An entropy bound for a polygonal well

(a) A particle in the plane has H = −∇² + N² (ħ²/2m = 1), where N = max[−3x − 2y, 3x − y, 2x + y, 3y]. Enclose its lowest energy E₀.
(b) As in (a), with N = max[3y, −3x − 2y, 3x − y, 4x + y].
(c) As in (a), with N = max[3y, −3x − 2y, 3x − y, 6x + y].

Bounds are rounded outwards (lower ones down, upper ones up). Percentage gaps come from the rounded numbers as printed.

(a) Cut the polygon N ≤ 1 into triangles from the origin. The polygon's sides are
  −3x − 2y = 1 from (−5/9, 1/3) to (1/9, −2/3): area 1/6, |∇N|² = 13
  3x − y = 1 from (1/9, −2/3) to (2/5, 1/5): area 13/90, |∇N|² = 10
  2x + y = 1 from (2/5, 1/5) to (1/3, 1/3): area 1/30, |∇N|² = 5
  3y = 1 from (1/3, 1/3) to (−5/9, 1/3): area 4/27, |∇N|² = 9
So its area is A = 1/6 + 13/90 + 1/30 + 4/27 = 133/270, and |∇N|² has the mean μ = (13/6 + 13/9 + 1/6 + 4/3)/(133/270) = 1380/133.

The logarithmic Sobolev inequality and Gibbs's principle give βE₀ ≥ 2 + ln(πβ/Z) for every β > 0, where Z = ∫exp(−βN²) = A/β. The best β makes the right side 2. The logarithmic Sobolev bound is E₀ ≥ 2√(π/A) = 2√(270π/133) = 6√3990·√π/133 > 5.05.

The state exp(−aN²/2) has the energy μa + 1/a. The best width of the trial state gives E₀ ≤ 2√μ = 2√(1380/133) = 4√45885/133 < 6.45.

So 5.05 ≤ E₀ ≤ 6.45, a gap of 22% of the upper bound. A grid gives about 5.36 (uncertified).

(b) The polygon's sides are
  3y = 1 from (1/6, 1/3) to (−5/9, 1/3): area 13/108, |∇N|² = 9
  −3x − 2y = 1 from (−5/9, 1/3) to (1/9, −2/3): area 1/6, |∇N|² = 13
  3x − y = 1 from (1/9, −2/3) to (2/7, −1/7): area 11/126, |∇N|² = 10
  4x + y = 1 from (2/7, −1/7) to (1/6, 1/3): area 5/84, |∇N|² = 17
So its area is A = 13/108 + 1/6 + 11/126 + 5/84 = 82/189, and |∇N|² has the mean μ = (13/12 + 13/6 + 55/63 + 85/84)/(82/189) = 1941/164.

The logarithmic Sobolev bound is E₀ ≥ 2√(π/A) = 2√(189π/82) = 3√1722·√π/41 > 5.38.

The best width of the trial state gives E₀ ≤ 2√μ = 2√(1941/164) = √79581/41 < 6.89.

So 5.38 ≤ E₀ ≤ 6.89, a gap of 22% of the upper bound. A grid gives about 5.78 (uncertified).

(c) The polygon's sides are
  3y = 1 from (1/9, 1/3) to (−5/9, 1/3): area 1/9, |∇N|² = 9
  −3x − 2y = 1 from (−5/9, 1/3) to (1/9, −2/3): area 1/6, |∇N|² = 13
  3x − y = 1 from (1/9, −2/3) to (2/9, −1/3): area 1/18, |∇N|² = 10
  6x + y = 1 from (2/9, −1/3) to (1/9, 1/3): area 1/18, |∇N|² = 37
So its area is A = 1/9 + 1/6 + 1/18 + 1/18 = 7/18, and |∇N|² has the mean μ = (1 + 13/6 + 5/9 + 37/18)/(7/18) = 104/7.

The logarithmic Sobolev bound is E₀ ≥ 2√(π/A) = 2√(18π/7) = 6√14·√π/7 > 5.68.

The best width of the trial state gives E₀ ≤ 2√μ = 2√(104/7) = 4√182/7 < 7.71.

So 5.68 ≤ E₀ ≤ 7.71, a gap of 26% of the upper bound. A grid gives about 6.32 (uncertified).